Two qubits with antisymmetric exchange, and one mode with bond coupling

With Pauli matrices X, Y, Z and an untruncated oscillator a, in units of a's quantum,
H = 1.5(Z₁ + Z₂) + 0.25(X₁Z₂ − Z₁X₂) + a†a + 0.3(X₁Z₂ − Z₁X₂)(a + a†).
Bound the ground energy E from below, by sums of squares and by constraints on the ground state's moments.

Bounds are rounded outwards (lower ones down, upper ones up). Gaps and percentages come from the printed numbers.

H is real. A Ritz state with up to 6 quanta gives E ≤ −3.09863799, which is S ≈ 0.0573 below the uncoupled level at −3.04138. Dropping the square A†A with A = 0.3(X₁Z₂ − Z₁X₂) + a leaves −0.18 + 1.5(Z₁ + Z₂) + 0.25(X₁Z₂ − Z₁X₂) + 0.18Y₁Y₂, so E ≥ −3.2319, a gap of 2.3 S.

Any other squares A†A may be dropped too, if what remains acts on the qubits alone. Letting A combine a, a† and qubit operators of the same symmetry gives −3.09905, closing 99.7% of that gap. No single further pair of terms, a Pauli operator times a lowering and a raising operator, gains much.

Pruned and rounded, such a certificate is H = R + Σ Qᵢⱼvᵢ†vⱼ, with Q positive semidefinite and given by its lower triangle:
v = (Z₁, X₁Z₂, iY₁Z₂, Z₁X₂, iZ₁Y₂, a, a†),
Q = [0.051; −0.114, 0.354; 0.127, −0.359, 0.375; 0.123, −0.374, 0.382, 0.397; −0.126, 0.355, −0.37, −0.378, 0.367; 0.041, 0.196, −0.111, −0.189, 0.11, 0.965; −0.041, 0.104, −0.111, −0.111, 0.11, 0, 0.035].
Expanding reproduces H's terms with oscillators, here up to adjoints:
X₁Z₂a: 0.196 + 0.104 = 0.3
Z₁X₂a: −0.189 − 0.111 = −0.3
a†a: 0.965 + 0.035 = 1
Z₁a: 0.041 − 0.041 = 0
iY₁Z₂a: 0.111 − 0.111 = 0
iZ₁Y₂a: −0.11 + 0.11 = 0
What remains is R = −1.579 + 0.782Z₁ − 0.246X₂ + 0.744Z₂ + 0.74X₁X₂ − 0.004X₁Z₂ + 0.748Y₁Y₂ − 0.25Z₁X₂, whose lowest eigenvalue gives E ≥ −3.108. This short version closes 93% of the first gap.

Allowing every A that is linear in the oscillator is the same as minimizing ⟨H⟩ over moments of degree 2 with all ⟨A†A⟩ ≥ 0, and gives −3.09863818. An eigenstate also has ⟨[H, O]⟩ = 0.
A ground state has ⟨O†[H, O]⟩ ≥ 0 as well, since O cannot lower its energy. One case limits the fourth moment:
O = a²: ⟨0.6(X₁Z₂a†²a − Z₁X₂a†²a) + 2a†²a²⟩ ≤ 0.

In the table O runs over the products whose commutator fits the degree, and ⟨Oᵢ†[H, Oⱼ]⟩ is a positive matrix. A row keeps the bound from a subset of its constraints if that came out higher.
constraints | moments | lower bound | gap/S | time
degree 2: squares | 51 | −3.09863818 | 3.3e-6 | 10 ms
and [H, O] | 51 | −3.09863806 | 1.2e-6 | 20 ms
and O†[H, O] | 51 | −3.09863806* | 1.2e-6 | 30 ms
degree 4: squares alone | 125 | −3.09863818 | 3.3e-6 | 20 ms
and O†[H, O] for O = a² | 125 | −3.09863805 | 1.0e-6 | 30 ms
and [H, O] | 125 | −3.09863802 | 5.2e-7 | 40 ms
and O†[H, O] | 125 | −3.09863801* | 3.5e-7 | 0.1 s
*Proved, but the solver was too inaccurate to tell whether these constraints give more.
Squares of degree 4 alone gain nothing, as their quartic terms cannot cancel. The solver's residuals are bounded with the ground state's ‖aᵏψ‖ ≤ 0.6ᵏ, which follows from taking those powers for O. Maximizing ⟨H⟩ under the last row's constraints gives E ≤ −3.0986379 with no trial state.

With ⟨H⟩ held below the Ritz bound, the sixth row encloses these moments of the equal mixture of ground states:
moment | first row's optimum (uncertified) | proved
⟨Z₁⟩ | −0.967 | [−0.9675, −0.9674]
⟨Z₂⟩ | −0.967 | [−0.9675, −0.9674]
⟨X₁Z₂⟩ | −0.202 | [−0.2018, −0.2017]
⟨Z₁X₂⟩ | 0.202 | [0.2017, 0.2018]
⟨X₁Z₂a⟩ | −0.103 | [−0.1033, −0.1032]
⟨Z₁X₂a⟩ | 0.103 | [0.1032, 0.1033]
⟨a²⟩ | 0.062 | [0.0619, 0.0620]
⟨a†a⟩ | 0.028 | [0.0284, 0.0285]